Low levels of the cut-off Coulomb potential, bounded by tangent power laws

In the continuum in three dimensions, H = −½∇² + V(r) in atomic units, with V(r) = −1/(r + 1). A level (n,ℓ) has n radial nodes and angular momentum ℓ. Bound (0,0), (0,1), (1,0), (1,1), (0,3), (2,0), (0,4), (2,1) and (3,0), with errors relative to each level's binding energy.

Bounds are rounded outwards (lower ones down, upper ones up). Errors and gaps come from the printed numbers.

Here V′ = 1/(1 + r)² is positive, and V″ = −2/(1 + r)³. If V is a convex function of h(r), each tangent c + a h lies below V and bounds every level from below, by min–max. Concavity gives upper bounds. Any contact radius t is valid. The tables round the best t, and give the tangent's a and c, the level in the potential a h, and the bound that results. Errors are measured from the middle of the node count's intervals, in the last table.

For h = −1/r, rV″ + 2V′ = 2/(1 + r)³ is positive, so V is convex in h. Then a = t²/(1 + t)² and c = −1/(1 + t)². The Coulomb levels give E ≥ c − 0.5a²/N², with N = n + ℓ + 1. This is best where t³V′ = t³/(1 + t)² equals N².
level | N | t | a | c | level of a h | lower | error
(0,0) | 1 | 2.1 | 0.4589 | −0.1041 | −0.1053 | −0.210 | 16%
(0,1) | 2 | 5.6 | 0.71993 | −0.02296 | −0.06479 | −0.0878 | 6.0%
(1,0) | 2 | 5.6 | 0.71993 | −0.02296 | −0.06479 | −0.0878 | 26%
(1,1) | 3 | 10.8 | 0.83769 | −0.00718 | −0.03898 | −0.0462 | 11%
(0,3) | 4 | 17.8 | 0.89645 | −0.002829 | −0.025113 | −0.02795 | 1.3%
(2,0) | 3 | 10.8 | 0.83769 | −0.00718 | −0.03898 | −0.0462 | 25%
(0,4) | 5 | 27 | 0.92985 | −0.001276 | −0.017292 | −0.01857 | 0.73%
(2,1) | 4 | 17.8 | 0.8964 | −0.00283 | −0.02511 | −0.0280 | 11%
(3,0) | 4 | 17.8 | 0.8964 | −0.00283 | −0.02511 | −0.0280 | 23%

For h = r², rV″ − V′ = −(1 + 3r)/(1 + r)³ is negative, so V is concave in h. Then a = 0.5/(t(1 + t)²) and c = −0.5(2 + 3t)/(1 + t)². The oscillator gives E ≤ c + M√(0.5a), with M = 4n + 2ℓ + 3. This is best where t³V′ = t³/(1 + t)² equals 0.25M².
level | M | t | a | c | level of a h | upper | error
(0,0) | 3 | 3.7 | 0.006117 | −0.2965 | 0.1659 | −0.130 | 28%
(0,1) | 5 | 7.9 | 0.0007990 | −0.16223 | 0.09994 | −0.0622 | 25%
(1,0) | 7 | 14.1 | 0.00015552 | −0.09714 | 0.06173 | −0.0354 | 49%
(1,1) | 9 | 22 | 0.00004296 | −0.06427 | 0.04171 | −0.0225 | 46%
(0,3) | 9 | 22 | 0.00004296 | −0.06427 | 0.04171 | −0.0225 | 18%
(2,0) | 11 | 32 | 0.00001435 | −0.04500 | 0.02946 | −0.0155 | 58%
(0,4) | 11 | 32 | 0.00001435 | −0.04500 | 0.02946 | −0.0155 | 16%
(2,1) | 13 | 44 | 5.612×10⁻⁶ | −0.03309 | 0.02178 | −0.0113 | 55%
(3,0) | 15 | 58 | 2.476×10⁻⁶ | −0.02528 | 0.01669 | −0.0085 | 63%

For h = r, V″ = −2/(1 + r)³ is negative, so V is concave in h. Then a = 1/(1 + t)² and c = −(1 + 2t)/(1 + t)². By scaling, E ≤ c + 0.5ε(2a)^(2/3), where ε is a node-count bound for −∇² + r.
level | ε | t | a | c | level of a h | upper | error
(0,0) | 2.3382 | 3.2 | 0.05669 | −0.4195 | 0.2739 | −0.145 | 20%
(0,1) | 3.3613 | 7.3 | 0.014516 | −0.226448 | 0.158755 | −0.0676 | 18%
(1,0) | 4.088 | 11.9 | 0.0060093 | −0.14903 | 0.10725 | −0.0417 | 40%
(1,1) | 4.8845 | 19.1 | 0.0024752 | −0.09703 | 0.07094 | −0.0260 | 38%
(0,3) | 5.051 | 21 | 0.002066 | −0.08884 | 0.06503 | −0.0238 | 14%
(2,0) | 5.5206 | 27 | 0.0012755 | −0.07015 | 0.05153 | −0.0186 | 49%
(0,4) | 5.7945 | 31 | 0.0009766 | −0.06152 | 0.04527 | −0.0162 | 12%
(2,1) | 6.2077 | 37 | 0.0006925 | −0.05194 | 0.03857 | −0.0133 | 47%
(3,0) | 6.7868 | 48 | 0.0004165 | −0.04040 | 0.03004 | −0.0103 | 55%

A validated node count gives the true levels. They are shown with the gap between the best bounds above, the uncertified mean radius, and the local power 1 + rV″/V′ there:
level | E between | envelope gap | ⟨r⟩ | power
(0,0) | −0.1804 and −0.1803 | 36% | 3.28 | −0.53
(0,1) | −0.08287 and −0.08286 | 24% | 7.09 | −0.75
(1,0) | −0.06959 and −0.06958 | 66% | 9.86 | −0.82
(1,1) | −0.04179 and −0.04178 | 48% | 16.0 | −0.88
(0,3) | −0.027589 and −0.027588 | 15% | 20.2 | −0.91
(2,0) | −0.03682 and −0.03681 | 75% | 19.4 | −0.90
(0,4) | −0.018436 and −0.018435 | 13% | 29.7 | −0.93
(2,1) | −0.02514 and −0.02513 | 58% | 27.9 | −0.93
(3,0) | −0.02276 and −0.02275 | 78% | 32.0 | −0.94

Of the eight steps between these levels in order of energy, the envelopes prove (0,0) < (0,1). Convexity in −1/r itself (Baumgartner–Grosse–Martin) puts (1,0) above (0,1), (2,0) above (1,1) and (3,0) above (2,1), in fact by 0.013, 0.0050 and 0.0024. Concavity in r² puts (1,1) below (0,3), in fact by 0.014.